Weighted Anderson clusters for a spin-½ Heisenberg strip with two sites, two hexagons and one octagon per cell

Each cell n ∈ ℤ has spins aₙ and bₙ of length ½ (ħ = 1), and

H = Σₙ [aₙ·bₙ + 2 aₙ·bₙ₊₁ + bₙ·aₙ₊₂].

Bound the ground-state energy per cell, e, by sharing each coupling among its copies in a finite cluster, equally and then optimally.

Gaps and percentage ranges come from the printed, rounded bounds, and the ranges are rounded outwards (lower ends down, upper ends up).

If the translates of K add up to H, then e is at least K's lowest level. All bounds are verified and rounded outwards. On the consecutive sites a₁, b₁, a₂, b₂, a₃ (written a₁…a₃), equal shares give

K = (1/2) (a₁·b₁ + a₂·b₂) + 2 a₁·b₂ + b₁·a₃.

The sectors of K begin at −2.2942 for total spin ½ (5 multiplets), −1.288 for 3/2 (4) and 1 for 5/2 (1). So e ≥ −2.295.

On a₁…a₄, equal shares give

K = (1/3) (a₁·b₁ + a₂·b₂ + a₃·b₃) + a₁·b₂ + a₂·b₃ + (1/2) (b₁·a₃ + b₂·a₄).

The sectors of K begin at −1.9864 for total spin ½ (14 multiplets), −1.477 for 3/2 (14), −0.402 for 5/2 (6) and 1 for 7/2 (1). So e ≥ −1.987.

The lowest multiplet has ⟨a₁·b₁⟩ = −0.15, ⟨a₂·b₂⟩ = −0.09 and ⟨a₃·b₃⟩ = −0.12; ⟨a₁·b₂⟩ = −0.65 and ⟨a₂·b₃⟩ = −0.73; ⟨b₁·a₃⟩ = −0.70 and ⟨b₂·a₄⟩ = −0.27. To first order, moving part of a positive coupling to a copy with a higher mean raises the level. Optimizing and rounding gives

K = a₂·b₂ + 1.75 a₁·b₂ + 0.25 a₂·b₃ + b₂·a₄.

The sectors of K begin at −1.7692 for total spin ½, −1.7692 for 3/2, −1.575 for 5/2 and 1 for 7/2. So e ≥ −1.770. These shares leave b₁ and a₃ out altogether. This cluster's −1.761 in the table below uses the shares before rounding.

Matrix-product states of bond dimension χ give e ≤ −1.276 (χ = 2), −1.558 (χ = 4), −1.590 (χ = 8), −1.619 (χ = 16) and −1.621 (χ = 32 to 48). For 11 of the 20 clusters tried, picked by their results, the table has the lower bound with equal shares, that level's total spin, and the bound with optimized shares. A gap is the distance to −1.621 as a fraction of |e| ≈ 1.621.

cluster | spins | states | equal shares | total spin | gap | optimized | gap | time
a₁…a₃ | 5 | 32 | −2.295 | ½ | 42% | −2.293 | 41% | 0.02 s
a₁…b₃ | 6 | 64 | −2.288 | 0 | 41% | −2.288 | 41% | 0.02 s
a₁…a₄ | 7 | 128 | −1.987 | ½ | 23% | −1.761 | 8.6% | 0.06 s
b₁…a₅ | 8 | 256 | −1.878 | 0 | 16% | −1.748 | 7.8% | 0.09 s
a₁…a₅ | 9 | 512 | −1.792 | ½ | 11% | −1.725 | 6.4% | 0.2 s
b₁…a₆ | 10 | 1024 | −1.788 | 0 | 10% | −1.708 | 5.4% | 0.4 s
a₁…a₆ | 11 | 2048 | −1.749 | ½ | 7.9% | −1.696 | 4.6% | 0.6 s
a₁…b₆ | 12 | 4096 | −1.762 | 0 | 8.7% | −1.692 | 4.4% | 1 s
a₁…a₇ | 13 | 8192 | −1.728 | ½ | 6.6% | −1.665 | 2.7% | 2 s
a₁…b₇ | 14 | 16384 | −1.725 | 0 | 6.4% | −1.660 | 2.4% | 8 s
b₁…a₈ | 14 | 16384 | −1.712 | 0 | 5.6% | −1.663 | 2.6% | 8 s

So −1.660 ≤ e ≤ −1.621. The lower bound comes from the row a₁…b₇, whose shares are listed below. Optimized, b₁…a₆ already beats the −1.712 of 14 spins with equal shares. On a₁…a₆ optimizing gains 0.053. With the rest kept equal, reweighting aₙ·bₙ and bₙ·aₙ₊₂ alone recovers 95% of the unrounded gain; aₙ·bₙ₊₁ alone, 25% (separate gains need not add up).

On a₁…b₇, the rounded shares below, listed from left to right, prove e ≥ −1.660. At the optimum, some state of the lowest level gives all copies of a term one mean. The means are uncertified.

term | copies' means at equal shares | new shares | common mean at the optimum | trial state
aₙ·bₙ | −0.31, −0.15, −0.14, −0.26, −0.14, −0.15, −0.31 | −0.02, 0.07, 0.24, 0.42, 0.24, 0.07, −0.02 | −0.192 | −0.157
aₙ·bₙ₊₁ | −0.61, −0.68, −0.52, −0.52, −0.68, −0.61 | 0.1, 0.19, 0.71, 0.71, 0.19, 0.1 | −0.623 | −0.660
bₙ·aₙ₊₂ | −0.42, −0.26, −0.16, −0.26, −0.42 | 0.16, 0.27, 0.14, 0.27, 0.16 | −0.220 | −0.145

The classical energy is −1, so fluctuations deepen it by 62.1 to 66.0%. Linear spin-wave theory gives −1.4859, above [−1.660, −1.621].

With coupling J on aₙ·bₙ and bₙ·aₙ₊₂, the cluster a₁…a₄ has these rounded best shares. The upper bounds use χ ≤ 16.

J | equal-share bound | shares of aₙ·bₙ | aₙ·bₙ₊₁ | bₙ·aₙ₊₂ | e ≥ | e ≤
0.25 | −1.601 | 0, 0.25, 0 | 1.75, 0.25 | 0, 0.25 | −1.5136 | −1.5060
0.5 | −1.714 | 0, 0.5, 0 | 1.75, 0.25 | 0, 0.5 | −1.560 | −1.525
1.5 | −2.322 | 0, 1.5, 0 | 1.75, 0.25 | 0, 1.5 | −2.107 | −1.857
2 | −2.707 | 0.2, 1.8, 0 | 1.9, 0.1 | 0.1, 1.9 | −2.494 | −2.203